Building a superpotential for a well behind a barrier in two dimensions, one function at a time

In the continuum in two dimensions, H = −∇² + V(r) (ħ = 1, mass ½), with V(r) = 40(r² − 2)e^(−r²/2). Bound the lowest level E with m = 0 and with |m| = 1 by factorizing H. Errors are relative to the binding energy.

Bounds are rounded outwards (lower ones down, upper ones up). Errors come from the printed numbers, unless stated otherwise; those marked "under" are worst cases, rounded up.

For m = 0 and any φ(r), let A = d/dr − 1/(2r) + φ. On reduced radial functions H = A†A + L, where L = V + φ′ + φ/r − φ², so E ≥ inf L (Barta), as A†A ≥ 0. If the solution of Au = 0 has a finite norm and energy, it gives the upper bound ⟨L⟩. Maximizing inf L is a convex problem. Of 27 candidate terms, each step adds the one that does best and can be rounded and proved in interval arithmetic, with near ties going to the shorter formula. A few of the others, picked by rank, are compared with it, using unrounded and uncertified optima. The tables give each step's bounds, L at a few radii, and the time to round and prove the lower bound. Errors are measured from the middle of the node count's interval.

1. Alone, r/√(1 + r²) leaves an error of 1.8%. Using r/(1 + r²) instead would make it 1.2 times as large, and using r e^(−r²) instead would make it 1.3 times as large. With φ = 8r/√(1 + r²), L = 16/√(1 + r²) − 64r²/(1 + r²) − 8r²/(1 + r²)^(3/2) − 80e^(−0.5r²) + 40r²e^(−0.5r²) ≥ −64, tightest at r = 0 and ∞. Here u = √r exp(−8√(1 + r²)).
2. Adding r/(1 + r²) removes 50% of the error. That gain would be 98% as large with r e^(−r²), 19% with e^(−r) and under 1% with 1/r. With φ = 7.9r/√(1 + r²) + 0.7r/(1 + r²), L = 15.8/√(1 + r²) + 1.4/(1 + r²) − 62.41r²/(1 + r²) − 18.96r²/(1 + r²)^(3/2) − 1.89r²/(1 + r²)² − 80e^(−0.5r²) + 40r²e^(−0.5r²) ≥ −63.44, tightest at r ≈ 0.33. Here u = √r (1 + r²)^(−0.35) exp(−7.9√(1 + r²)).
3. Adding r e^(−4r²) removes 78% of the error. That gain would be 85% as large with r/√(0.25 + r²), under 1% with 1/√r and under 1% with a constant. With φ = 7.8r/√(1 + r²) + 1.8r/(1 + r²) − 1.1r e^(−4r²), L = 15.6/√(1 + r²) + 3.6/(1 + r²) − 60.84r²/(1 + r²) − 35.88r²/(1 + r²)^(3/2) − 6.84r²/(1 + r²)² − 80e^(−0.5r²) + 40r²e^(−0.5r²) − 2.2e^(−4r²) + 8.8r²e^(−4r²) + 17.16r²e^(−4r²)/√(1 + r²) + 3.96r²e^(−4r²)/(1 + r²) − 1.21r²e^(−8r²) ≥ −63, tightest at r ≈ 0 and 0.44.
4. Adding r e^(−r²) removes 55% of the error. That gain would be 90% as large with r/(0.25 + r²). With φ = 3r/√(1 + r²) + 16r/(1 + r²) − 1.86r e^(−4r²) − 8.605r e^(−r²), φ′ = 3/(1 + r²)^(3/2) − 16(1 + r)(r − 1)/(1 + r²)² + 1.86(8r² − 1)e^(−4r²) + 8.605(2r² − 1)e^(−r²) and L ≥ −62.932, tightest at r ≈ 0 and 0.43.
5. Adding r/(0.25 + r²) removes 59% of the error. That gain would be about as large with r/√(0.25 + r²). With φ = 2r/√(1 + r²) + 17.9r/(1 + r²) − 2.7r e^(−4r²) − 9.55r e^(−r²) + 0.23r/(0.25 + r²), φ′ = 2/(1 + r²)^(3/2) − 17.9(1 + r)(r − 1)/(1 + r²)² + 2.7(8r² − 1)e^(−4r²) + 9.55(2r² − 1)e^(−r²) − 0.92(1 + 2r)(2r − 1)/(1 + 4r²)² and L ≥ −62.9, tightest at r ≈ 0.21 and 0.53.

A validated node count gives −62.877398 < E < −62.877397.
step | lower | error | upper | error | L(0.02) | L(0.14) | L(0.29) | L(0.48) | L(0.8) | time
1 | −64 | 1.8% | −62.72 | 0.25% | −64.0 | −64.0 | −63.7 | −62.0 | −54.4 | 10 ms
2 | −63.44 | 0.89% | −62.832 | 0.072% | −62.81 | −63.02 | −63.40 | −62.87 | −56.89 | 30 ms
3 | −63 | 0.19% | −62.8712 | 0.0099% | −63.00 | −62.96 | −62.94 | −62.98 | −60.39 | 50 ms
4 | −62.932 | 0.087% | −62.87671 | 0.0011% | −62.929 | −62.910 | −62.903 | −62.921 | −61.87 | 60 ms
5 | −62.9 | 0.036% | −62.87726 | 0.00022% | −62.861 | −62.890 | −62.890 | −62.892 | −62.415 | 0.1 s

Refitting without one term multiplies the final unrounded error by 1.0 (r/√(1 + r²)), 3.3 (r/(1 + r²)), 8.6 (r e^(−4r²)), 2.8 (r e^(−r²)) and 2.5 (r/(0.25 + r²)). At step 5 the dual optimum (uncertified), the lowest-energy distribution that these terms can't rule out, puts probabilities 0.6471, 0.3511 and 0.0018 at r ≈ 0.202, 0.513 and 1.69. Its ⟨r⟩ ≈ 0.314 and ⟨V⟩ ≈ −71.1 compare with the true 0.309 and −71.0.

For |m| = 1, L = V + φ′ + 3φ/r − φ².

1. Alone, r e^(−0.25r²) leaves an error of 0.43%. Using r/(4 + r²) instead would make it 4.3 times as large, and using r e^(−0.5r) instead would make it 6.0 times as large. With φ = 8.4r e^(−0.25r²), L = 33.6e^(−0.25r²) − 4.2r²e^(−0.25r²) − 80e^(−0.5r²) − 30.56r²e^(−0.5r²) ≥ −46.77, tightest at r ≈ 0.49.
2. Adding r/√(4 + r²) removes 99% of the error. That gain would be 50% as large with r e^(−4r²). With φ = 5.276r e^(−0.25r²) + 6.168r/√(4 + r²), L = 24.672/√(4 + r²) − 38.044224r²/(4 + r²) − 6.168r²/(4 + r²)^(3/2) + 21.104e^(−0.25r²) − 2.638r²e^(−0.25r²) − 65.084736r²e^(−0.25r²)/√(4 + r²) − 80e^(−0.5r²) + 12.163824r²e^(−0.5r²) ≥ −46.5711, tightest at r ≈ 0.48 and 1.3. Here u = r^(3/2) exp(10.552e^(−0.25r²) − 6.168√(4 + r²)).
3. Adding r/(4 + r²) removes 93% of the error. That gain would be 88% as large with r e^(−4r²). With φ = 5.67r e^(−0.25r²) + 6.36r/√(4 + r²) − 1.96765r/(4 + r²), φ′ = 2.835(2 − r²)e^(−0.25r²) + 25.44/(4 + r²)^(3/2) + 1.96765(2 + r)(r − 2)/(4 + r²)² and L ≥ −46.5683, tightest at r ≈ 0.42 and 0.76.

A validated node count gives −46.5680955 < E < −46.5680954.
step | lower | error | upper | error | L(0.1) | L(0.29) | L(0.46) | L(0.66) | L(1) | time
1 | −46.77 | 0.43% | u ∉ L² | – | −46.43 | −46.61 | −46.76 | −46.56 | −44.16 | 8 ms
2 | −46.5711 | 0.0065% | −46.56809529 | under 5×10⁻⁷% | −46.5611 | −46.5673 | −46.5710 | −46.5670 | −46.5586 | 40 ms
3 | −46.5683 | 0.00044% | −46.56809537 | under 3×10⁻⁷% | −46.56774 | −46.56817 | −46.56828 | −46.56822 | −46.56387 | 50 ms

At step 3 the dual optimum (uncertified), the lowest-energy distribution that these terms can't rule out, puts probabilities 0.76 and 0.24 at r ≈ 0.39 and 0.78. Its ⟨r⟩ ≈ 0.484 and ⟨V⟩ ≈ −61.9 compare with the true 0.477 and −62.1.

These factorizations alone put the excitation energy between 16.308 and 16.332.